Which orbitals give the best lower bound from a few operators: one C–O σ bond and one O–H σ bond of the molecule OC1CN1 with its O–C2 bond stretched to 2.10 Å

The molecule C₂H₅NO (SMILES OC1CN1, with its heavy atoms numbered from the left), with its O–C2 bond stretched from 1.38 to 2.10 Å. Bond lengths in Å: O–H5 0.97. We keep 4 electrons in 4 localized RHF/cc-pVDZ orbitals, and freeze the other 28. Filled in the mean field: 1 = σ(O–H5), 2 = σ(O–C2). Empty: 3 = σ*(O–C2), 4 = σ*(O–H5).

Let a_p and b_p remove an up and a down electron from orbital p, and E_pq = a_p†a_q + b_p†b_q. Then H = Σ h_pq E_pq + ½ Σ (pq|rs) (E_pq E_rs − δ_qr E_ps) is defined by these rounded integrals, with h_pq = h_qp and (pq|rs) = (qp|rs) = (rs|pq). Any others are set to zero. That can drop small repulsion integrals, apart from their mean field, which we add to h. With that and the rounding, this H is only a model of the active space. Energies are in millihartree.
h11 = −2730, h22 = −2029, h33 = −1371, h44 = −1507, h12 = −152, h13 = −17, h14 = −307, h23 = −408, h24 = −25, h34 = −21
(11|11) = 850, (11|22) = 509, (11|33) = 386, (11|44) = 706, (22|22) = 574, (22|33) = 492, (22|44) = 443, (33|33) = 539, (33|44) = 344, (44|44) = 665
(12|12) = 36, (13|13) = 20, (14|14) = 177, (23|23) = 165, (24|24) = 17, (34|34) = 11
(11|12) = 17, (11|13) = −7, (11|14) = 97, (11|23) = 172, (11|24) = 17, (11|34) = −9, (22|12) = 34, (22|13) = 17, (22|14) = 114, (22|23) = 89, (22|24) = 2, (22|34) = −5, (33|12) = 16, (33|13) = 15, (33|14) = 80, (33|23) = −29, (33|24) = −2, (33|34) = −8, (44|12) = 5, (44|13) = −9, (44|14) = 28, (44|23) = 141, (44|24) = 14, (44|34) = −10
(12|13) = 25, (12|14) = 12, (12|23) = 9, (12|24) = 17, (12|34) = 15, (13|23) = −7, (13|24) = 13, (13|34) = 12, (14|23) = 68, (14|24) = −8, (14|34) = −8, (23|24) = 3, (23|34) = −4, (24|34) = 13

E₀ is the lowest energy of this finite-basis H for 4 electrons with total spin 0. ⟨H⟩ is linear in the moments γ_pq = ⟨E_pq⟩ and Γ(pq|rs) = ⟨E_pq E_rs⟩ − δ_qr γ_ps, the spin-free one- and two-electron reduced density matrices (RDMs). As H is real, we can take the state to be real, with γ_pq = γ_qp and Γ(pq|rs) = Γ(rs|pq) = Γ(qp|sr). Minimizing ⟨H⟩ over all values of the moments that meet a chosen set of necessary conditions is a semidefinite program, and gives a lower bound (the variational 2-RDM method, or bootstrap).

Our operators are the excitations E_pq, the triplet excitations M_pq = √6 b_p†a_q, the singlet pairs S_pq = b_q a_p + b_p a_q, the triplet pairs T_pq = √6 a_q a_p, the hole pairs S† and T†, and c_p = √2 a_p and c†. The square roots only clear fractions. Averaging a state over all directions of its spin leaves γ and Γ unchanged, so we always do so, for trial states too. Then γ and Γ determine the averages of our operators' products. Normal ordering gives
⟨E_pq†E_rs⟩ = δ_pr γ_qs + Γ(qp|rs)
⟨M_pq†M_rs⟩ = 3δ_pr γ_qs − Γ(qp|rs) − 2Γ(qs|rp)
⟨S_pq†S_rs⟩ = Γ(pr|qs) + Γ(ps|qr)
For holes, add 2δ_pq w_rs + 2δ_rs w_pq − δ_ps w_rq − δ_rq w_ps to each Γ(pq|rs), where w = δ − γ.

The N-representability conditions that we impose are:
- Sum rules, two for the number of electrons and one for the total spin: Σ γ_pp = 4, Σ_r Γ(pq|rr) = 3γ_pq and Σ_r Γ(pr|rq) = 0.
- Box bounds: 0 ≤ γ_pp ≤ 2, 0 ≤ Γ(pp|qq) ≤ 4, and any other γ is within ±1 and Γ within ±2.
- ⟨A†A⟩ ≥ 0 for each single operator A above.
- The square O†O has ⟨O†O⟩ ≥ 0 for every real combination O of the operators in a chosen basis, so that their moment matrix ⟨A†B⟩ is positive semidefinite. It has a block for each type of operator, and the constant 1 counts as type E. Complete blocks give the P (S, T), Q (S†, T†) and G (E, M) conditions.

This H is small enough to diagonalize, so we do that first. To make a trial state, we take the main kets of the exact lowest state, and optimize and round their amplitudes. This trial state, which we don't normalize, gives an upper bound. In its kets, pq creates the singlet pair a_p†b_q† + a_q†b_p†, and pp creates a_p†b_p†.
ψ = 200|11 22⟩ − 40|11 33⟩ − 17|22 44⟩ − 9|11 23⟩ − 4|12 33⟩ − 4|14 23⟩ + 4|33 44⟩ + 3|12 34⟩ − 2|11 34⟩ − 2|11 44⟩ − 2|12 44⟩ − 2|22 33⟩ − |14 33⟩
Its energy is U ≈ −6186.054, and its correlation energy, counted from its first ket, is 56. The orbitals hold 1.98, 1.91, 0.09 and 0.02 electrons. By the gap we mean U minus the lower bound, and by a gain or loss a rise or fall of the lower bound. We also solve with complete blocks beforehand, and use that bound and E₀ to judge our progress and decide when to stop.

We start with these operators in the basis:
Complete blocks: S, T, T†
The bound is then −6366.4.

A complete block is the same condition in any orbitals, but a few operators are not, and nor are the box bounds. We add up to 13 operators in these orbitals, and then start again in atom-centred orbitals that span the same space. To set that budget, we made a first run in each set of orbitals, not shown here. Each could go past 9 operators while its gap was still large, but had to stop once it had 21 or more. They added 13 and 18 respectively. We took the smallest number, but at least 9. At each step we look for single operators or small groups that would rule out the current minimizer, and shortlist them, mainly by cheap estimates that use ψ. We try each candidate by solving again, and keep the one that raises the bound most per operator. Those that we show or work through are picked afterwards: the winner, and a sample that favours large gains and violations. Choices are made before rounding, and ties or very near ties are broken arbitrarily. Gains, losses and computed bounds follow from the rounded gaps, so a very small gain or loss shows as zero. Moments, matrix entries, weights and other diagnostics are each rounded from unrounded values, so they can disagree in the last digits, or show as zero when small. Numbers are computed in floating point unless they are called proved. Proved bounds are rounded outwards, and the windows between them come from the printed numbers, as do percentages. By the minimizer we mean the optimal moments, taken near their analytic centre if they aren't unique.

The dual solution is a certificate: it writes ⟨H⟩ as the bound plus nonnegative terms, such as weighted squares. A term's slack is its value in ψ, so the slacks add up to the gap and show where the bound, or ψ, falls short. In a tight certificate, an operator's square can therefore have a large weight only if the operator nearly annihilates ψ. A certificate's split into squares isn't unique, so squares that we quote in different places can come from different splits.

Step 1. The gap is 180.3. We try 22 candidates, and show 10.
Terms with most slack, taking at most one from each block: the square of S44 + 0.81 S11 − 0.57 S13 + 0.51 S22 + … with weight 27 has 77.
(a) The minimizer has Γ(12|12) = −1.86 (0.01 in ψ; coefficient 36 in ⟨H⟩, counting every term with this moment), γ11 = 1.93, γ22 = 1.88, Γ(11|11) = 1.87 and Γ(22|22) = 1.85. For O = S11† + S22†,
⟨O†O⟩ = [4 − 4γ11 + 2Γ(11|11)] + [4 − 4γ22 + 2Γ(22|22)] + 4Γ(12|12) = 0.02 + 0.18 − 7.44 = −7.24, against 0.21 in ψ.
Adding S11† and S22† gains 58.6.
(b) The minimizer has Γ(11|22) = 3.74 and Γ(12|21) = −1.85. For O = M12 − M21,
⟨O†O⟩ = [3γ22 − 2Γ(11|22) − Γ(12|21)] + [3γ11 − 2Γ(11|22) − Γ(12|21)] + 6Γ(12|12) = 0.01 + 0.16 − 11.16 = −10.99, against 0.3 in ψ.
Adding M12 and M21 gains 58.6.
(c) For O = E12 + E21,
⟨O†O⟩ = [γ22 + Γ(12|21)] + [γ11 + Γ(12|21)] + 2Γ(12|12) = 0.03 + 0.08 − 3.72 = −3.61, against 0.12 in ψ.
Adding E12 and E21 gains 56.8.
Gains from other candidates: E11, E12 and E21 → 61.1; E12, E21 and E22 → 60.2; E12 and E22 → 8.3; M12 and M13 → 11.5; S11† and S44† → 5.1; S12† and S22† → 14.5; S22† and S23† → 9.9.
We keep S11† and S22†.

Step 2. The gap is 121.7. We try 22 candidates.
Slack in each block or other part of the certificate, leaving out any that rounds to zero: single operators 1, S 81, S† 2, T 19, T† 19.
Terms with most slack: the square of S13 + 0.55 S12 + 0.5 S34 − 0.43 S44 + … with weight 66 has 50; the square of T34 + 0.25 T23 − 0.21 T12 + 0.09 T24 + … with weight 67 has 13; the square of T12† + 0.25 T14† − 0.21 T34† − 0.09 T13† + … with weight 67 has 13.
As a check, we then solve for each operator not yet in block S†, with these gains: S12† → 6.5; S13† → 1.7; S14† → 0.6; S23† → 13.3; S24† → 1.9; S33† → 1.4; S34† → 1.1; S44† → 8.8.
The best of these is also the best of our candidates. We keep S23†, which puts a singlet pair into σ(O–C2) and σ*(O–C2). Since S23† puts an electron into the nearly full σ(O–C2), it nearly annihilates ψ, and its square averages to only 0.014 there. The new certificate has S23† in the square of S23† − 0.21 S22† + 0.16 S11†, with weight 104.

Step 3. The gap is 108.4. We try 22 candidates, and show 11.
(a) The minimizer has Γ(14|23) = −0.68 (−0.11 in ψ; coefficient 136 in ⟨H⟩), γ22 = 1.84, γ44 = 0.08, Γ(14|41) = −0.01 and Γ(23|32) = 0.01. For O = E14 + 0.3 E32,
⟨O†O⟩ = [γ44 + Γ(14|41)] + 0.09[γ22 + Γ(23|32)] + 0.6Γ(14|23) = 0.070 + 0.167 − 0.408 = −0.171, against 0.13 in ψ.
Adding E14 and E32 gains 16.2.
(b) The minimizer has Γ(12|22) = −0.78 (0.00 in ψ; coefficient 68 in ⟨H⟩), Γ(11|22) = 3.67, Γ(12|21) = −1.82 and Γ(22|22) = 1.81. For O = M12 − M22,
⟨O†O⟩ = [3γ22 − 2Γ(11|22) − Γ(12|21)] + [3γ22 − 3Γ(22|22)] + 6Γ(12|22) = 0.00 + 0.09 − 4.68 = −4.59, against 0.08 in ψ.
Adding M12 and M22 gains 7.6.
(c) The minimizer has Γ(14|23) = −0.68 (−0.11 in ψ; coefficient 136 in ⟨H⟩). For A = E14, B = E23, C = E32 and D = E41,
⟨A†A⟩ = γ44 + Γ(14|41) = 0.08
⟨A†B⟩ = Γ(14|32) = −0.02, ⟨B†B⟩ = γ33 + Γ(23|32) = 0.17
⟨A†C⟩ = Γ(14|23) = −0.68, ⟨B†C⟩ = Γ(23|23) = −0.49, ⟨C†C⟩ = γ22 + Γ(23|32) = 1.85
⟨A†D⟩ = Γ(14|14) = −0.39, ⟨B†D⟩ = Γ(14|23) = −0.68, ⟨C†D⟩ = Γ(14|32) = −0.02, ⟨D†D⟩ = γ11 + Γ(14|41) = 1.91
So O = A + 0.9B + 0.5C + 0.4D has ⟨O†O⟩ = −1.0, against 0.30 in ψ.
Adding E14, E23, E32 and E41 gains 47.0.
Gains from other candidates: E11, E12, E21 and E22 → 7.7; E14, E23 and E32 → 31.1; M11 and M12 → 7.2; M12, M21 and M22 → 9.0; S12† → 10.1; S13† → 0.3; S33† → 9.0; S44† → 5.2.
We keep E14, E23, E32 and E41. To see why E14 and E41 go together, note that E14|22 44⟩ = E41|11 22⟩. These kets have amplitudes −17 and 200 in ψ, so they cancel in E14 + 0.085 E41. Its square averages to 0.0061 in ψ, against 0.020 for E14 alone. The new certificate has E41 in the square of E14 + 0.21 E23 + 0.15 E32 + 0.13 E41, with weight 337, and its cross terms with E41 supply 88 of the coefficient 177 of Γ(14|14) in ⟨H⟩.

In tables, O combines the new operators, and perhaps some already in the basis, so that its square has a negative average at the minimizer.

Step 4. The gap is 61.4. We try 27 candidates, and show 8.
Terms with most slack: the square of S13 + 0.65 S12 + 0.49 S14 + 0.31 S23 + … with weight 31 has 38.
add | O | ⟨O†O⟩ | in ψ | gain
E11, E12, E22 | E12 − 0.7 E11 + 0.7 E22 | −2.4 | 0.09 | 38.8
E12 | E12 − E23 − 0.3 E32 | −0.37 | 0.053 | 3.9
E21 | E14 + 0.8 E21 | −0.15 | 0.076 | 4.6
E21, E22 | E21 + 0.9 E14 + 0.3 E22 | −0.56 | 0.46 | 11.1
M11, M12 | M11 + M12 | −5.3 | 0.07 | 15.5
S12† | S11† − S12† | −3.5 | 0.04 | 17.5
S13† | S13† − 0.8 S22† | −0.50 | 0.11 | 1.6
S24† | S11† + 0.9 S24† | −0.49 | 0.095 | 5.0
We keep S12†, which puts a singlet pair into σ(O–H5) and σ(O–C2). Since S12† puts an electron into the nearly full σ(O–H5), it nearly annihilates ψ, and its square averages to only 0.0074 there. The new certificate has S12† in the square of S11† − 0.93 S23† − 0.52 S12† + 0.48 S22†, with weight 29, and its cross terms with S12† supply −28 of the coefficient −34 of γ13 in ⟨H⟩.

Steps 5 to 9, showing only what we keep:
step | gap | add | O | ⟨O†O⟩ | in ψ | gain
5 | 43.9 | S33† | S23† − 0.9 S22† − 0.4 S33† | −0.68 | 0.13 | 22.9
6 | 21.00 | S14† | S14† + 0.7 S12† + 0.6 S22† | −0.37 | 0.055 | 5.50
7 | 15.50 | E12 | E12 + 0.9 E23 | −0.42 | 0.094 | 3.23
8 | 12.27 | E33 | E14 − 0.3 E33 + 0.1 E32 + 0.1 E41 | −0.019 | 0.018 | 2.20
9 | 10.07 | E22 | E14 + 0.1 E32 + 0.1 E41 + 0.06 E22 | −0.012 | 0.019 | 1.72

With 13 operators added, the bound is −6194.40 and the gap is 8.35.

The sum-of-squares certificate for the conditions that we chose, rounded to rational numbers and verified in exact arithmetic, proves E₀ ≥ −6194.41. These are some of its main squares:
weight | operator | slack
439 | E14 + 0.16 E23 + 0.12 E41 + 0.1 E32 + … | 1.0
169 | S44 − 0.28 S14 + 0.11 S11 + 0.04 S23 + … | 0.5
47 | S22† + 0.3 S11† + 0.21 S33† + 0.18 S12† + … | 0.3
Note that S44|22 44⟩ = S11|11 22⟩. These kets have amplitudes −17 and 200 in ψ, so they cancel in S44 + 0.085 S11. Its square averages to 0.0013 in ψ, against 0.030 for S44 alone.

With the trial state, we have proved −6194.41 ≤ E₀ ≤ −6186.05, a window of 8.36, or 15% of ψ's correlation energy. Our earlier diagonalization gave E₀ ≈ −6186.18, so the lower bound is off by 8.23 and the upper by 0.13.

Now take atom-centred orbitals. In terms of the first set of orbitals χ, they are:
1 = sp(O→H5) ≈ 0.81χ1 + 0.58χ4
2 = s(H5) ≈ 0.58χ1 − 0.81χ4
3 = p(O→C2) ≈ 0.82χ2 + 0.57χ3
4 = sp(C2→O) ≈ 0.57χ2 − 0.82χ3
The integrals are rounded afresh, so E₀ may change a little:
h11 = −2610, h22 = −1628, h33 = −2200, h44 = −1200, h12 = −476, h13 = −141, h14 = −20, h23 = −44, h24 = −29, h34 = −162
(11|11) = 1064, (11|22) = 549, (11|33) = 758, (11|44) = 283, (22|22) = 766, (22|33) = 414, (22|44) = 224, (33|33) = 776, (33|44) = 336, (44|44) = 650
(12|12) = 21, (13|13) = 72, (23|23) = 8, (34|34) = 10
(11|12) = 3, (11|13) = 12, (11|14) = 7, (11|23) = 8, (11|24) = −5, (11|34) = −11, (22|12) = 43, (22|13) = 5, (22|14) = 4, (22|23) = −13, (22|24) = −11, (22|34) = 5, (33|12) = −14, (33|13) = 28, (33|14) = 5, (33|23) = 17, (33|34) = −2, (44|13) = 16, (44|23) = 15, (44|24) = −4, (44|34) = −3
(12|13) = 4, (12|23) = −3, (12|34) = 3, (13|14) = −4, (13|23) = 3, (13|24) = 2, (13|34) = 5

As before, we first diagonalize H, solve with complete blocks, and make a trial state:
ψ = 100|11 34⟩ + 88|11 33⟩ + 79|12 33⟩ + 79|12 34⟩ + 48|22 33⟩ + 44|11 44⟩ + 40|22 34⟩ + 28|12 44⟩ + 12|22 44⟩ − 7|14 33⟩ − 5|24 33⟩ + 4|13 24⟩ − 3|11 24⟩ − 2|33 44⟩
Its energy is U ≈ −6184.163, and its correlation energy, counted from the determinant of its most occupied natural orbitals, is 58. The orbitals hold 1.33, 0.67, 1.26 and 0.74 electrons.

With the same starting basis, the bound is −6466.0.

Steps 1 to 3, showing only what we keep:
step | gap | add | O | ⟨O†O⟩ | in ψ | gain
1 | 281.8 | M14, M23 | M14 + 0.9 M23 | −4.2 | 0.66 | 105.7
2 | 176.1 | M31 | M14 − 0.9 M31 + 0.7 M23 | −4.5 | 1.6 | 52.5
3 | 123.6 | M11 | M14 + 0.7 M11 + 0.7 M23 | −1.3 | 1.0 | 26.7

Step 4. The gap is 96.9. We try 22 candidates, and show 7.
Terms with most slack: the square of S22 − 0.8 S12 + 0.69 S33 + 0.67 S11 + … with weight 60 has 25; the square of M14 + 0.53 M23 + 0.15 M11 − 0.09 M31 with weight 85 has 19; the square of T24 + 0.84 T13 − 0.72 T23 − 0.58 T14 + … with weight 31 has 12.
The off-diagonal moments that lower the minimizer's energy most, relative to ψ, are γ13 = 0.11 (0.03 in ψ; coefficient −282 in ⟨H⟩), Γ(13|13) = −0.19 (0.00 in ψ; coefficient 72 in ⟨H⟩), Γ(13|33) = −0.12 (0.03 in ψ; coefficient 56 in ⟨H⟩) and Γ(23|33) = −0.17 (0.02 in ψ; coefficient 34 in ⟨H⟩).
Gains from some candidates: E11, E34 and E44 → 6.8; E12, E22 and E33 → 5.5; M13 → 3.7; M13 and M21 → 8.3; M13 and M22 → 8.0; M34 → 0.5; S13† and S33† → 4.2.
A larger group can help where its members can't. So when progress is slow, we may also add many of a block's operators at once, and repeatedly drop those that the certificate needs least. Of the groups along the way that are small enough for one step (never over 14) and keep over 15% of the gain that the pruning starts with, we take the one that gains most per operator. Blocks that are hardly violated or lack fewer than four operators are left out. A dash means that the operators added gain too little to be worth pruning, or that pruning left no such group.
block | lowest eigenvalue if complete | missing operators | gain from all | group left by pruning | its gain | per operator
E | −0.86 | 17 | 90.5 | 1, E11, E12, E22, E33 | 37.0 | 7.4
M | −1.5 | 12 | 34.8 | M13, M21, M24, M33, M43 | 26.4 | 5.3
S† | −0.73 | 10 | 34.3 | S11†, S12†, S13†, S22†, S23†, S33†, S34† | 29.9 | 4.3
We keep the constant, E11, E12, E22 and E33.

Step 5. The gap is 59.9. We try 29 candidates, and show 12.
Terms with most slack: the square of M14 + 0.56 M23 + 0.19 M11 − 0.12 M31 with weight 63 has 16; the square of S33 − 0.89 S34 + 0.65 S22 + 0.46 S11 + … with weight 41 has 14.
(a) The minimizer has Γ(12|31) = 0.21 (0.02 in ψ; coefficient 8 in ⟨H⟩) and Γ(13|22) = 0.21 (0.02 in ψ; coefficient 10 in ⟨H⟩). For A = M11, B = M14, C = M21 and D = M23,
⟨A†A⟩ = 3γ11 − 3Γ(11|11) = 1.63
⟨A†B⟩ = 3γ14 − 3Γ(11|14) = −0.02, ⟨B†B⟩ = 3γ44 − 2Γ(11|44) − Γ(14|41) = 0.59
⟨A†C⟩ = −3Γ(11|12) = −1.90, ⟨B†C⟩ = −3Γ(12|14) = −0.02, ⟨C†C⟩ = 3γ11 − 2Γ(11|22) − Γ(12|21) = 2.27
⟨A†D⟩ = −Γ(11|23) − 2Γ(12|31) = −0.61, ⟨B†D⟩ = −2Γ(12|34) − Γ(14|32) = −1.07, ⟨C†D⟩ = 3γ13 − Γ(12|23) − 2Γ(13|22) = −0.38, ⟨D†D⟩ = 3γ33 − 2Γ(22|33) − Γ(23|32) = 2.25
So O = A + 0.8B + 0.8C + 0.7D has ⟨O†O⟩ = −1.0, against 0.42 in ψ.
Adding M21 gains 3.0.
(b) The minimizer has Γ(11|44) = 1.20 (1.02 in ψ), Γ(12|44) = 0.78 (0.67 in ψ; coefficient 0 in ⟨H⟩), γ44 = 0.834, Γ(14|41) = −0.49, Γ(14|42) = −0.33, Γ(22|44) = 0.53 and Γ(24|42) = −0.24. For O = M14 + 0.7 M24,
⟨O†O⟩ = [3γ44 − 2Γ(11|44) − Γ(14|41)] + 0.49[3γ44 − 2Γ(22|44) − Γ(24|42)] − 1.4[2Γ(12|44) + Γ(14|42)] = 0.59 + 0.82 − 1.72 = −0.31, against 0.027 in ψ.
Adding M24 gains 5.4.
Gains from other candidates: E13 → 6.2; E13 and E23 → 12.8; E14 → 1.8; E21 → 5.4; E31 → 3.2; E32 → 3.4; E34 → 6.1; M12 → 4.4; M13 → 1.8; M22 → 4.2.
We keep E13 and E23. The operator E23 + 1.4 E13 puts an electron into the bonding combination of s(H5) and sp(O→H5), φ2 + 1.4φ1 (where φ_p is orbital p), which already holds 1.98 electrons. So its square averages to only 0.044 in ψ, against 0.85 for E23 alone. The new certificate has E23 in the square of E13 − 0.87 E12 + 0.74 E23 + 0.6 E33 + …, with weight 30, and its cross terms with E23 supply 26 of the coefficient 34 of Γ(23|33) in ⟨H⟩.

Step 6. The gap is 47.1. We try 26 candidates.
Off the diagonal, the energy is lowered most by Γ(13|13) = −0.22 (0.00 in ψ; coefficient 72 in ⟨H⟩), γ13 = 0.07 (0.03 in ψ; coefficient −282 in ⟨H⟩), Γ(12|22) = 0.257 (0.281 in ψ; coefficient 86 in ⟨H⟩) and γ23 = 0.033 (0.013 in ψ; coefficient −88 in ⟨H⟩).
As a check, we then solve for each operator not yet in block E, with these gains: E14 → 1.4; E21 → 8.8; E24 → 0.5; E31 → 3.2; E32 → 1.2; E34 → 9.1; E41 → 0.0; E42 → 0.7; E43 → 1.1; E44 → 0.0.
And for each not yet in block M: M12 → 3.7; M13 → 4.1; M21 → 0.0; M22 → 0.2; M24 → 5.6; M32 → 0.9; M33 → 0.1; M34 → 1.4; M41 → 0.2; M42 → 0.0; M43 → 0.0; M44 → 0.0.
The best of these is also the best of our candidates. We keep E34, which moves an electron from sp(C2→O) to p(O→C2). The operator E34 − 0.7 E33 takes an electron from the antibonding combination of sp(C2→O) and p(O→C2), φ4 − 0.7φ3, which holds only 0.09 electrons. So its square averages to only 0.20 in ψ, against 1.4 for E34 alone. The new certificate has E34 in the square of E11 + 0.69 E22 + 0.54 E33 − 0.31 E34 − 2.04 + …, with weight 215.

Step 7. The gap is 38.0. We try 20 candidates, and show 7.
Terms with most slack: the square of S33 − 0.8 S34 + 0.61 S22 + 0.47 S11 + … with weight 41 has 11; the square of M14 + 0.54 M23 − 0.3 M31 + … with weight 24 has 8.
add | O | ⟨O†O⟩ | in ψ | gain
E14 | E13 − 0.9 E14 + 0.3 E23 | −0.049 | 0.030 | 3.3
E21 | E12 + E22 − 0.8 E11 − 0.4 E21 − 0.2 E34 | −0.048 | 0.032 | 8.1
E43 | E22 + 0.9 E12 − 0.9 E33 − 0.8 E13 − 0.5 E23 − 0.3 E43 | −0.085 | 0.076 | 2.1
M13 | M13 + 0.7 M23 − 0.6 M31 | −0.87 | 0.61 | 10.5
M24 | M14 + 0.35 M23 − 0.21 M31 + 0.2 M24 | −0.013 | 0.18 | 0.4
M41 | M14 − 0.9 M31 + 0.6 M23 − 0.6 M41 | −0.53 | 0.46 | 2.0
M42 | M14 − 0.9 M31 − 0.8 M42 + 0.6 M23 | −0.45 | 0.43 | 1.2
We keep M13, which moves an electron from p(O→C2) to sp(O→H5) and flips its spin. The operator M13 + 0.7 M23 puts an electron into the bonding combination of sp(O→H5) and s(H5), φ1 + 0.7φ2, which already holds 1.98 electrons. So its square averages to only 0.058 in ψ, against 1.3 for M13 alone. The new certificate has M13 in the square of M13 + 0.78 M23 − 0.3 M31 + 0.06 M14 + …, with weight 24, and its cross terms with M13 supply 43 of the coefficient 72 of Γ(13|13) in ⟨H⟩.

With 13 operators added, the bound is −6211.70 and the gap is 27.54.

The sum-of-squares certificate for the conditions that we chose, rounded to rational numbers and verified in exact arithmetic, proves E₀ ≥ −6211.71. These are some of its main squares:
weight | operator | slack
354 | E11 + 0.66 E33 + 0.43 E22 − 1.75 + … | 7.9
190 | S22 − 0.5 S12 + 0.03 S11 + … | 1.8
99 | E22 + 0.97 E12 − 0.4 E34 − 1.61 + … | 3.2

With the trial state, we have proved −6211.71 ≤ E₀ ≤ −6184.16, a window of 27.55, or 48% of ψ's correlation energy. Our earlier diagonalization gave E₀ ≈ −6184.46, so the lower bound is off by 27.25 and the upper by 0.30.

Each set of orbitals has its own trial state, and complete blocks would leave them gaps of 1.409 and 1.578. So to compare them, we give how far each gap is above that:
operators added, at most | localized orbitals | atom-centred orbitals
0 | 178.9 | 280.2
3 | 107.0 | 122.0
5 | 107.0 | 95.3
8 | 42.5 | 95.3
10 | 14.09 | 58.3
13 | 6.94 | 25.96